Delsarte–Yudin and Cohn–Woo three-point bounds for 28 particles on the sphere S⁸ with the Coulomb repulsion 1/r

N = 28 classical particles lie on the unit sphere in ℝ⁹, and r is the chord between two. The energy E sums 1/r over all 378 pairs, and E₀ is its minimum.

Bounds are rounded outwards (lower ones down, upper ones up). The percentages that pairs and triples leave or close come from the printed bounds.

With t = x·y = 1 − r²/2, a pair has f(t) = 1/(2 − 2t)^(1/2). The zonal polynomials of S⁸ are P₁ = t, P₂ = (9t² − 1)/8, P₃ = (11t³ − 3t)/8, P₄ = (143t⁴ − 66t² + 3)/80, … By the addition theorem, each structure factor S_k = 1 + (1/14) Σ_pairs P_k(t) is a sum of squares. For h = Σ c_k P_k,
E = 392 c₀ − 14 h(1) + Σ_pairs (f − h) + 14 Σ_(k≥1) c_k S_k,
so E₀ ≥ 392 c₀ − 14 h(1) if h ≤ f and c₁, c₂, … ≥ 0.

Where should h touch f? The uniform moments are ⟨t^j⟩ = 0, 1/9, 0, 1/33, … If S₁ to S_m vanished, a particle's 27 partners would have Σ t^j = 28⟨t^j⟩ − 1 = −1, 19/9, −1, −5/33, … up to j = m. Rule m, the Gauss or Radau quadrature for these sums, puts w partners at each root t of a polynomial. As f's derivatives are nonnegative, its Hermite interpolant there is an h ≤ f. Each has c_k ≥ 0, and proves E₀ ≥ 14 Σ w f. The last column is the rule's own 1 + Σ w P_(m+1)(t), which no real configuration can make negative. All entries are calculated from the unrounded t and w.
m | polynomial | t (w) | f(t) | lower bound | S_(m+1)
1 | 27t + 1 | −1/27 (27) | 0.6944 | 262.46 | −2.3
2 | (t + 1)(117t − 5) | −1 (2.07), 0.043 (24.93) | 0.5000, 0.7227 | 266.74 | −1.5
3 | 81t² + 36t − 5 | −5/9 (6), 1/9 (21) | 0.5669, 0.7500 | 268.123 | 1.3
At m = 4, the rule has a root outside (−1, 1). Rule 3 has S₅ = 1.7, S₆ = 0.72, S₇ = 0.74, S₈ = 1.1, S₉ = 1.1, and nothing negative up to k = 16, so by duality those degrees add nothing.

For an explicit h of degree 3, round the nodes to −0.6, −0.6, 0.1, 0.1 (doubled where h is tangent). Calculated unrounded and shown to 5 decimals, f's divided differences are
order 0: 0.55902, 0.55902, 0.74536, 0.74536
order 1: 0.17469, 0.2662, 0.41409
order 2: 0.13072, 0.21127
order 3: 0.11507
h = 0.55902 + 0.17469(t + 0.6) + 0.13072(t + 0.6)² + 0.11507(t + 0.6)²(t − 0.1)
= 0.70675 + 0.35918t + 0.2573t² + 0.11507t³
= 0.73534 + 0.39056 P₁ + 0.22871 P₂ + 0.08368 P₃.
Here f − h = (t + 0.6)²(t − 0.1)² f⁽⁴⁾(ξ)/24 ≥ 0, h(1) = 1.43829 and E₀ ≥ 268.11.

Could real particles follow rule 3? Call its shells A, B. The polynomials ℓ_a = Σ ℓ_ak P_k that are 1 on shell a and 0 on the others are 0.1667 − 1.5 P₁, 0.8333 + 1.5 P₁. Sums of their products would be uniform averages, so a pair in shell c, at t, would carry 28 Σ ℓ_ak ℓ_bk P_k(t)/n_k − ℓ_a(1)δ_bc − ℓ_b(1)δ_ac triangles with the other sides a and b, where n_k = 1, 9 counts harmonics. The table uses the unrounded t and ℓ.
ab on c | Gram determinant | count
AA on A | −0.269 | −0.444
AB on A | 0.439 | 5.444
BB on A | 0.653 | 15.556
AA on B | 0.439 | 1.556
AB on B | 0.653 | 4.444
BB on B | 0.966 | 15.556
The count is negative for AA on A. About one particle, each of its B partners would see others at azimuthal cosines −0.575 (×4.444), 0.1 (×15.556), so (from the unrounded values) their structure factors on S⁷ would start 0, 0, 0.24, 1.33, 1.6, 0.68.

For three distinct particles x, y, z let u = x·y, v = x·z, p = y·z − uv and q = (1 − u²)(1 − v²). The zonal polynomials of the azimuths about x become Q₀ = 1, Q₁ = p, Q₂ = (8p² − q)/7, Q₃ = (10p³ − 3pq)/7, Q₄ = (40p⁴ − 20p²q + q²)/21, Q₅ = (56p⁵ − 40p³q + 5pq²)/21, … Averaged over triples, M_k[i, j] = 26⟨u^i v^j Q_k⟩ + ⟨u^(i+j) (1 − u²)^k⟩ is positive semidefinite, by the same addition theorem, and the Gram determinant requires q ≥ p². A semidefinite program adds this up to total degree D, and interval arithmetic verifies its bound.
D | moments | nearest shells t (w) with w > 0.06, uncertified | lower bound | seconds
6 | 22 | −1 (0.1), −0.55 (5.8), −0.03 (2.4), 0.12 (18.7) | 268.161 | 0.2
8 | 40 | −0.63 (4.1), −0.22 (3.6), 0.11 (18.7), 0.36 (0.6) | 268.2904 | 0.5
10 | 66 | −0.63 (3.7), −0.57 (0.8), −0.002 (13.7), 0.21 (8.8) | 268.3057 | 1.0
12 | 101 | −0.62 (4.5), 0 (14), 0.21 (8.5) | 268.3060 | 2.7
14 | 146 | −0.62 (4.5), 0 (14), 0.21 (8.5) | no gain | 8.1

The best of 1000 numerical descents has, numerically, 2 kinds of site (16 + 12). Its pairs lie at t = −0.746 (×12), −3/5 (×40), −0.508 (×12), 0 (×192), 0.016 (×6), 1/5 (×80), 0.238 (×12), 0.254 (×24), where f = 0.5351, 0.5590, 0.5758, 0.7071, 0.7129, 0.7906, 0.8099, 0.8187 (at the unrounded t). Its verified energy gives 268.3060 ≤ E₀ ≤ 268.3481. Random positions average 281.96, so the correlation energy (the amount that the upper bound saves) is 13.61. Pairs alone leave 1.7% of the correlation energy. Triples close 16.9% of that at D = 6, 74.4% at D = 8, 81.2% at D = 10, 81.3% at D = 12 and 81.3% at D = 14, leaving 0.31%.

At D = 8 the gain over pairs (uncertified) falls to 55% without M₀, 24% without M₁ and 55% without M₂. It stays above 95% without any one of q ≥ p², M₃ and M₄. At D = 12, S₁ to S₅ are 0, 0.00035, 0, 1.5, 1.4 in the relaxed optimum (where 0 means under 10⁻⁴) and 0, 0.0040, 0, 1.5, 1.4 in the trial. On the trial, the certificate's slack comes from penalized triangles (61%), M₂ (26%), M₃ (10%) and smaller terms (3%). No pair's slack can exceed the gap, so interval bounds on it show that a ground state has every r in [0.39, 0.67] or [0.74, 2].